Two-dimensional Be³⁺ in a strip of width 1.2, odd in x and z: a moment bootstrap for the energy, and which identities to add

An electron moves in the xz plane at distance r from a charge 4 fixed at the origin, and at distance ρ from the z axis. A hard wall confines it to ρ ≤ 0.6. E is the lowest level that is odd in x and z. In atomic units
  H = −∇²/2 + V, with V = −4/r.
A large variational calculation gives E ≈ 9.5923 (computed). The task is to prove a lower bound without a basis set.

The configurations are 0 ≤ ρ ≤ r with ρ ≤ 0.6. The lowest state is unique and has no nodes beyond those that its symmetry forces, so it is χ times a function of r and ρ², where χ = xz. As ∇²χ = 0, ∇²(χf) = χΔf, where Δf = ∇²f + 2∇χ·∇f/χ. Then, off the axis,
  |∇r|² = 1, |∇ρ|² = 1, ∇r·∇ρ = ρ/r, Δr = 5/r, Δρ = 2/ρ.

Let ψ be the lowest state, ⟨X⟩ the mean of X with weight |ψ|², and g = ∇ ln(ψ/χ). For any function f, ⟨f(H − E)⟩ = 0, which after integrating by parts reads
  ⟨f|g|²/2 + f(V − E) − Δf/4⟩ = 0.
For any vector field Y, integrating by parts gives
  ⟨Y·g + div Y/2⟩ = 0,
where div includes the weight |χ|², so that div(h∇v) = ∇h·∇v + hΔv. Here Y and ∇f must stay bounded near the charges, have no jumps, and grow at most like a power, so that no boundary term is left. The bootstrap keeps a few of these identities, forgets that they come from a wave function, and allows any probability distribution of the configuration and of g that satisfies them. The bound is the lowest energy of any allowed distribution. An identity that this distribution already satisfies can't improve it alone. One that it violates may not either, if other distributions tie with it. To prove a bound, add the identities with multipliers, so that f and Y become sums. Completing the square in g gives
  ⟨f(V − E) − Δf/4 + div Y/2 − |Y|²/(2f)⟩ ≤ 0, provided that f ≥ 0.
So if the function in these brackets is nowhere negative with E₀ in place of E, then (E − E₀)⟨f⟩ ≥ 0, and E ≥ E₀. “Proved” means that this was verified rigorously for all configurations by Bernstein subdivision. Proved bounds are rounded down, and the gaps and their percentages come from the bounds and E as printed. Limits are for ε → 0⁺, and a vanishing probability can still add to a mean that is large there. The distributions are rounded, so they meet even the kept identities only to within about 3% of their terms.

Each round scans a list of 16 simple identities for single additions, taking each f with its matching Y. It also looks for groups, by adding all the identities up to some degree and, if they gain, dropping the least useful in turn. It sets aside additions that gain too little, are numerically doubtful, or would bring more than 6 new identities or 17 in all. Of the rest it keeps the one with the largest estimate of ln(old gap/new gap)/(n + 1), even if another has a better bound. Here n is the number of identities added, and the gap is to the computed E. Any other additions shown are picked afterwards, and only if their bounds are worse and don't nearly tie. The tests on the distributions also come afterwards, and play no part in the choice.

Start with (1) and (2):
  (1) f = 1: ⟨|g|²⟩/2 − 4⟨1/r⟩ − E = 0.
  (2) Y = ∇r: ⟨∇r·g⟩ + 5⟨1/r⟩/2 = 0.
With f = 1 and Y = 1.6∇r, E ≥ −1.3 is proved, which leaves a gap of 11 to the computed E.
The allowed distribution with the lowest energy is about this one (computed), which no wave function has:
  probability 0.96 at r = 1.6, ρ = 0.6 (at the wall, at 22° to the axis), with g = −1.6∇r
  probability 0.04 at r = 1, ρ = 0 (along the axis), with g = −1.6∇r

Round 1. Some of the candidate identities, tested on this distribution with E = −1.3:
  (3) f = r: ⟨r|g|²⟩/2 − 5⟨1/r⟩/4 − 4 − E⟨r⟩ = 0.
    Here the left side is 2.02 − 0.80 − 4.00 + 2.05 ≈ −0.73.
  (4) Y = r∇r: ⟨r∇r·g⟩ + 3 = 0.
    Here the left side is −2.52 + 3.00 ≈ 0.48.
  (5) f = ρ²: ⟨ρ²|g|²⟩/2 − 3/2 − 4⟨ρ²/r⟩ − E⟨ρ²⟩ = 0.
    Here the left side is 0.44 − 1.50 − 0.86 + 0.45 ≈ −1.47.
  (6) Y = ρ²∇r: ⟨ρ²∇r·g⟩ + 7⟨ρ²/r⟩/2 = 0.
    Here the left side is −0.553 + 0.756 ≈ 0.203.
  (7) Y = ρ∇ρ: ⟨ρ∇ρ·g⟩ + 3/2 = 0.
    Here the left side is −0.35 + 1.50 ≈ 1.15.
Adding identities to those kept so far would give (computed):
  (3) and (4): no gain (meaning under about 1% of what is left to gain)
  (5) and (6): E ≥ 2.8
  (7): E ≥ −0.2
Keep (5) and (6). Leaving one of them out would give, for example (computed):
  (5) alone: E ≥ −0.8
  (6) alone: no gain
With f = 1 − 2.7ρ² and Y = (1.62 − 4ρ²)∇r, E ≥ 2.7 is proved, which leaves a gap of 6.9.

Round 2. Some of the candidate identities:
  (8) f = r²: ⟨r²|g|²⟩/2 − 3 − 4⟨r⟩ − E⟨r²⟩ = 0.
  (9) Y = r²∇r: ⟨r²∇r·g⟩ + 7⟨r⟩/2 = 0.
  (10) Y = rρ∇ρ: ⟨rρ∇ρ·g⟩ + 3⟨r⟩/2 + ⟨ρ²/r⟩/2 = 0.
  (11) Y = ρ³∇ρ: ⟨ρ³∇ρ·g⟩ + 5⟨ρ²⟩/2 = 0.
  (12) f = rρ²: ⟨rρ²|g|²⟩/2 − 3⟨r⟩/2 − 9⟨ρ²/r⟩/4 − 4⟨ρ²⟩ − E⟨rρ²⟩ = 0.
  (13) Y = rρ²∇r: ⟨rρ²∇r·g⟩ + 4⟨ρ²⟩ = 0.
Adding identities to those kept so far would give (computed):
  (7): E ≥ 3.6
  (8) and (9): no gain
  (3), (4), (10), (11), (12) and (13): E ≥ 5.3
Keep (3), (4), (10), (11), (12) and (13). Leaving one of them out would give, for example (computed):
  (3), (4), (10), (11) and (12) alone: E ≥ 4.8
  (3), (4), (10), (11) and (13) alone: E ≥ 3.1
With f = 1 + 2.3r − 3.4ρ² − 5rρ² and Y = (3.1 + 4r − 7ρ² − 10rρ²)∇r + (6rρ − 10ρ³)∇ρ, E ≥ 5.1 is proved, which leaves a gap of 4.5.
One more round was tried, but did not end in a better proved bound.

With 10 identities, the gap is 41% of the first one.